Ising model on the Kekulé-distorted honeycomb lattice, with J₁, J₂ and J₄

The infinite Kekulé-distorted honeycomb lattice has sites (0,−2), (2,−2), (−2,0), (2,0), (−2,2), (0,2), repeated with periods (7,0) and (0,7), with metric R² = x² + xy + y². Each site has a spin σ = ±1, and H = Σ J σᵢσⱼ, counting each pair once, with couplings labelled by symmetry class.

class | R² | example | pairs per site
1 | 4 | (2,0) to (0,2) | 1
2 | 9 | (2,0) to (5,0) | 1/2
4 | 16 | (−2,0) to (2,0) | 1/2

Bound the ground-state energy per site, E₀, for (J₁, J₂, J₄) = (−12, 8, 7) and (2, −2, −1).

With spatial averages C = ⟨σᵢσⱼ⟩, the energy per site is E = J₁C₁ + (1/2)J₂C₂ + (1/2)J₄C₄. An inequality that holds in every state of a small cluster can be averaged over all the cluster's symmetry images. That makes it a linear constraint on these moments in any configuration, periodic or not. Below, a, b, c, … are the values on a cluster's sites, in order, and brackets give the classes of their pairs. Each step adds a constraint that the last optimum violates, and minimizes E again. The steps were picked from a wider search, with the final certificate known.

For (−12, 8, 7), E = −12C₁ + 4C₂ + (7/2)C₄. Term by term, E ≥ −39/2 at the moments (C₁, C₂, C₄) = (1, −1, −1).
On the 4-site cluster a (−2,0), b (−2,2), c (0,2), d (2,0) [ab, bc, cd in class 1; da in 4], one of a = b, b = c, c = d, d ≠ a must fail. Their failure rates obey 3(1 − C₁)/2 + (1 + C₄)/2 ≥ 1, or L₁ = 2 − 3C₁ + C₄ ≥ 0. It was −2 at the last optimum; now linear programming gives E ≥ −25/2 at (1, −1, 1).
On the 6-site cluster a (5,2), b (5,0), c (2,0), d (0,2), e (0,5), f (2,5) [ab, cd, ef in 1; bc, de, fa in 2], one of a = b, b ≠ c, c = d, d ≠ e, e = f, f ≠ a must fail. Their failure rates obey 3(1 − C₁)/2 + 3(1 + C₂)/2 ≥ 1, or L₂ = 4 − 3C₁ + 3C₂ ≥ 0. It was −2; now E ≥ −23/2 at (1/3, −1, −1).
The certificate is E + 23/2 = (7/2)L₁ + (1/2)L₂ + (5/2)(1 + C₂), in which no term is negative. From above, a search of periodic cells suggests σ = −1 only where x − y ≡ 2, 4 mod 7 (6-site cell). Per cell 2 of 6, 3 of 3 and 3 of 3 pairs are antiparallel, which matches the optimum, so E₀ = −23/2.
Relative to the ordering energy (a uniformly random configuration’s energy minus this one’s), 23/2, the gap went 70%, 8.7%, 0, and dropping one constraint reopens it to 46% (L₁) or 8.7% (L₂). For general couplings the multipliers are J₄/2 on L₁, (−2J₁ − 3J₄)/6 on L₂ and (2J₁ + J₂ + 3J₄)/2 on (1 + C₂). Varying J₄ alone, the proof holds for 16/3 ≤ J₄ ≤ 8. Below 16/3 the structure is beaten by σ = −1 only where y ≡ 0 mod 2 (12-site cell), with moments (1, −1/3, 1).

For (2, −2, −1), E = 2C₁ − C₂ − (1/2)C₄. With L₁ and L₂, E ≥ −7/2 at (−1, 1, 1).
On a (−2,0), b (2,0), c (0,2), d (−2,2) [bc, cd, da in 1; ab in 4], one of a = b, b ≠ c, c ≠ d, d ≠ a must fail. Their failure rates obey (1 − C₄)/2 + 3(1 + C₁)/2 ≥ 1, or L₃ = 2 + 3C₁ − C₄ ≥ 0. It was −2; now E ≥ −5/2 at (−1, 1, −1).
On a (5,2), b (2,5), c (0,5), d (0,2), e (2,0), f (5,0) [bc, de, fa in 1; ab, cd, ef in 2], one of a = b, b ≠ c, c = d, d ≠ e, e = f, f ≠ a must fail. Their failure rates obey 3(1 − C₂)/2 + 3(1 + C₁)/2 ≥ 1, or L₄ = 4 + 3C₁ − 3C₂ ≥ 0. It was −2; now E ≥ −13/6 at (−1/3, 1, 1).
The certificate is E + 13/6 = (1/2)L₃ + (1/6)L₄ + (1/2)(1 − C₂). Take σ = −1 only where y ≡ 0 mod 7 (6-site cell). Per cell 4 of 6, 0 of 3 and 0 of 3 pairs are antiparallel, which matches the optimum, so E₀ = −13/6.
Relative to the ordering energy, 13/6, the gap went 62%, 15%, 0, and dropping one constraint reopens it to 31% (L₃) or 15% (L₄). As C₄ = 1 − L₃ + L₄ − 3(1 − C₂), and C₄ ≤ 1 always, any configuration within ε of E₀ has 1 − 6ε ≤ C₄ ≤ 1.

The searches whose results were kept took under 0.01 s, with candidate clusters and inequalities already listed.